Be³⁺ in a spherical cavity with a harmonic potential and a Robin wall: Temple and Lehmann bounds

In atomic units, H = −½∇² − 4/r + 0.00125r² acts in the 3D continuum region r < 5, with ∂ψ/∂r = −0.25ψ at r = 5. Enclose E, the lowest level with ℓ = 3. Levels are counted within that sector.

Bounds, including intermediate ones, are rounded outwards (lower ones down, upper ones up). Gaps and percentages come from the printed numbers.

If E < ρ ≤ E₂, the second level, then (H − E)(H − ρ) ≥ 0. That gives Temple's E ≥ ⟨H⟩ − variance/(ρ − ⟨H⟩) whenever ⟨H⟩ < ρ. A polynomial with one node whose local energy Hψ/ψ is proved to exceed 0.121 shows that E₂ does too. Rounding down, take ρ = 0.12.

Put r = 5x and write the radial function as r³ f(x). On 0 < x < 1,
  Hf = [−16x f″ − 128f′ − (640 − 25x³)f]/(800x).
The measure is x⁸ dx, and f needs f′(1) = −(17/4)f(1). The first three basis functions are
  f₁ = 21 − 17x,  Hf₁ = −(352/25)/x + 68/5 + (21/32)x² − (17/32)x³
  f₂ = 25x − 21x²,  Hf₂ = −4/x − 311/25 + (84/5)x + (25/32)x³ − (21/32)x⁴
  f₃ = 29x² − 25x³,  Hf₃ = −261/25 − (41/5)x + 20x² + (29/32)x⁴ − (25/32)x⁵
i, j | ⟨fᵢ, fⱼ⟩ | ⟨fᵢ, Hfⱼ⟩ | ⟨Hfᵢ, Hfⱼ⟩
1, 1 | 213/55 | −3424313/2059200 | ≈0.932724424
1, 2 | 155/44 | −29331569/20592000 | ≈0.849597471
2, 2 | 927/286 | −1238401/1029600 | ≈0.798662408
1, 3 | 2765/858 | −14819809/12012000 | ≈0.792706805
2, 3 | 467/156 | −39346289/38438400 | ≈0.774248745
3, 3 | 761/273 | ≈−0.851024218 | ≈0.784458537

Alone, f₁ has ⟨H⟩ ≈ −0.4294 and variance 0.05646. Subtracting 0.05646/0.5494 ≈ 0.1028 gives E ≥ −0.533.
The 2×2 secular equation ε² + 0.0871299ε − 0.201441 ≈ 0 has roots −0.49449 and 0.40737 (rounded up), so E ≤ −0.49449. Lehmann's vector, which maximizes the Temple bound, is near
  f = 2f₁ − f₂ = 42 − 59x + 21x²,
  Hf = −(604/25)/x + 991/25 − (84/5)x + (21/16)x² − (59/32)x³ + (21/32)x⁴,
with ⟨H⟩ ≈ −0.4647 and variance 0.02776. Subtracting 0.02776/0.5847 ≈ 0.0475 gives E ≥ −0.5122.
The 3×3 secular equation ε³ − 1.59284ε² − 0.768747ε + 0.151886 ≈ 0 has roots −0.50815, 0.15348 and 1.9476 (rounded up), so E ≤ −0.50815. Lehmann's vector is near
  f = 6f₁ − 5f₂ + f₃ = 126 − 227x + 134x² − 25x³,
  Hf = −(1612/25)/x + 3334/25 − (461/5)x + (383/16)x² − (227/32)x³ + (67/16)x⁴ − (25/32)x⁵,
with ⟨H⟩ ≈ −0.4799 and variance 0.01828. Subtracting 0.01828/0.5999 ≈ 0.0305 gives E ≥ −0.5104.

More polynomials close the gap, which is given relative to Δ = E₂ − E ≈ 0.631:
functions | Ritz upper | Temple with Ritz's vector | Lehmann lower | gap/Δ | seconds
1 | −0.42 | −0.54 | −0.54 | 0.19 | 0.001
2 | −0.494 | −0.537 | −0.511 | 0.027 | 0.004
3 | −0.5081 | −0.5199 | −0.5104 | 0.0036 | 0.008
4 | −0.51008 | −0.51178 | −0.51035 | 4.3e-4 | 0.006
6 | −0.5102519 | −0.5102599 | −0.5102580 | 9.7e-6 | 0.01
8 | −0.5102522466 | −0.5102522564 | −0.5102522538 | 1.1e-8 | 0.01

At ρ = 0.12, raising the lower bound from −0.5104 to −0.5102522538 closes 6.4% of the 3-function gap.

Local-energy bounds on the same level as the outer wall moves:
outer wall's r | lower | upper
3.5 | −0.44107 | −0.44106
4.5 | −0.50589 | −0.50588
5 | −0.51026 | −0.51025
6.5 | −0.49470 | −0.49469
Enlarging the cavity from 5 to 6.5 raises the level, which couldn't happen with ψ = 0 on that wall.